Is there a gap in a qubit chain with the moves 001 ↔ 010 and 011 ↔ 101?

Each site of an infinite chain has the states |0⟩, |1⟩, and H = Σhᵢ, where hᵢ acts on 3 consecutive sites as P₁ + P₂ + P₃, with orthogonal projectors on
P₁: 2|001⟩ + 3|010⟩
P₂: |011⟩ − 2|101⟩
P₃: |111⟩
Bound Δ, the infimum of the positive spectrum over all finite defects and domain walls between zero-energy states.

All bounds are rounded outwards (lower ones down, upper ones up). The percentage width comes from the printed bounds, as does the percentage after “at least”, which is rounded down.

The moves conserve the count N(1). Up to period 3, the repeating pattern on which no term acts is 0.

Upper bounds. H maps a finite defect in such patterns only to other shapes and positions of it, and any positive level among these is at least Δ (z is the Bloch phase per step, tried at ±1). A search of hundreds of defects for low levels gave this example:
- …000 1 000… only hops, in steps of 1. On it 13H = 13 + 6z + 6z⁻¹. At z = −1 this is 1/13.

On 4 sites, h₁+h₂ splits the strings on which it acts into connected classes:
0001 0010 0100: [[4,6,0], [6,13,6], [0,6,9]]/13, eigenvalues 0, 7/13, 19/13
0011 0101: [[33,4], [4,97]]/65, characteristic polynomial 65x² − 130x + 49, eigenvalues (65 − 4√65)/65, (65 + 4√65)/65
0110 1001 1010: [[13,0,−26], [0,20,30], [−26,30,97]]/65, characteristic polynomial x(65x² − 130x + 29), eigenvalues 0, (65 − 6√65)/65, (65 + 6√65)/65
0111 1011 1101: [[6,−2,0], [−2,5,−2], [0,−2,4]]/5, eigenvalues 2/5, 1, 8/5
1110: 1
1111: 2

On 5 sites, h₁+h₂+h₃ has these classes:
00001 00010 00100 01000: [[4,6,0,0], [6,13,6,0], [0,6,13,6], [0,0,6,9]]/13, characteristic polynomial x(x − 1)(169x² − 338x + 97), eigenvalues 0, (13 − 6√2)/13, 1, (13 + 6√2)/13
00011 00101 00110 01001 01010: [[33,4,0,0,0], [4,117,0,30,0], [0,0,33,0,4], [0,30,0,65,30], [0,0,4,30,142]]/65, eigenvalues 0.501, 0.505, 0.675, 1.93, …
00111 01011 01101 10011 10101: [[98,4,0,0,0], [4,110,−26,0,0], [0,−26,65,0,−26], [0,0,0,33,4], [0,0,−26,4,149]]/65, eigenvalues 0.505, 0.731, 1.50, 1.84, …
01100 10001 10010 10100: [[13,0,0,−26], [0,20,30,0], [0,30,65,30], [−26,0,30,97]]/65, characteristic polynomial x(x − 1)(845x² − 1690x + 197), eigenvalues 0, (65 − 18√10)/65, 1, (65 + 18√10)/65
01110 10110 11001 11010: [[78,−26,0,0], [−26,65,0,−26], [0,0,20,30], [0,−26,30,97]]/65, characteristic polynomial 325x⁴ − 1300x³ + 1653x² − 706x + 64, eigenvalues 0.123, 0.621, 1.38, 1.88
01111 10111 11011 11101: [[11,−2,0,0], [−2,10,−2,0], [0,−2,5,−2], [0,0,−2,9]]/5, characteristic polynomial (x − 2)(25x³ − 125x² + 187x − 79), eigenvalues 0.716, 1.72, 2, 2.56
11100: 1
11110: 2
11111: 3

Lower bounds. Let εₘ be the least nonzero level of m consecutive terms with open ends. Terms more than 2 apart commute, so their products are ≥ 0, and ‖h‖ ≤ 1. Squaring the block and adding its translates, as Knabe did, then gives Δ ≥ (mεₘ − 2²)/(m − 2), which no length below makes positive. More flexibly, a semidefinite program makes Σᵢⱼhᵢhⱼ/(m − |i − j|) − γΣhᵢ/m + Y⊗1 − 1⊗Y ≥ 0 on the block, where Y acts on the excited states of m − 1 terms, within each class of strings that they connect. Over all translates Y cancels and only distant products are missing, so H² ≥ γH and Δ ≥ γ.
m | largest matrix | εₘ ≥ | in the class of | unknowns in Y | γ | seconds
3 | 5 | 0.1225 | 01110 | 17 | fails (≈ −0.023) | 0.02
4 | 9 | 0.0387 | 011100 | 65 | 0.0769230 | 0.05
5 | 14 | 0.0143 | 0111000 | – | not run | <0.01
6 | 28 | 0.00575 | 01110000 | – | not run | 0.02
7 | 48 | 0.00242 | 011100000 | – | not run | 0.04
8 | 90 | 0.00104 | 0111000000 | – | not run | 0.07
9 | 165 | 0.000457 | 01110000000 | – | not run | 0.1

What mattered at m = 4. Each version of that inequality is limited by a worst block state (uncertified), whose products at distance 0, 1, … add up to about the best γ, in units of its energy. With Y = 0 it has 11, 41, 39, 9% of its energy on successive terms, whereas Y forces equal shares.
version | % of its energy in the leading parts of h | products by distance | γ
Y = 0 | P₂: 50, P₁: 48, P₃: 2 | 1.000, −1.282, ≈0, ≈0 | none
no products beyond distance 2 | P₁: 66, P₂: 34, the rest: <1 | 1.0000, −0.7689, −0.1676 | 0.0635
full | P₁: 100 | 1.0000, −0.9231, ≈0, ≈0 | 0.0769230

So 0.0769230 ≤ Δ ≤ 1/13, a width of under 0.001% of the upper bound. The level ε₉ ≤ 0.000458, with 8, 31, 35, 15, 7, 3, 1, <1, <1% of its energy on successive terms, lies at least 99% below Δ: the ends put it inside the bulk gap.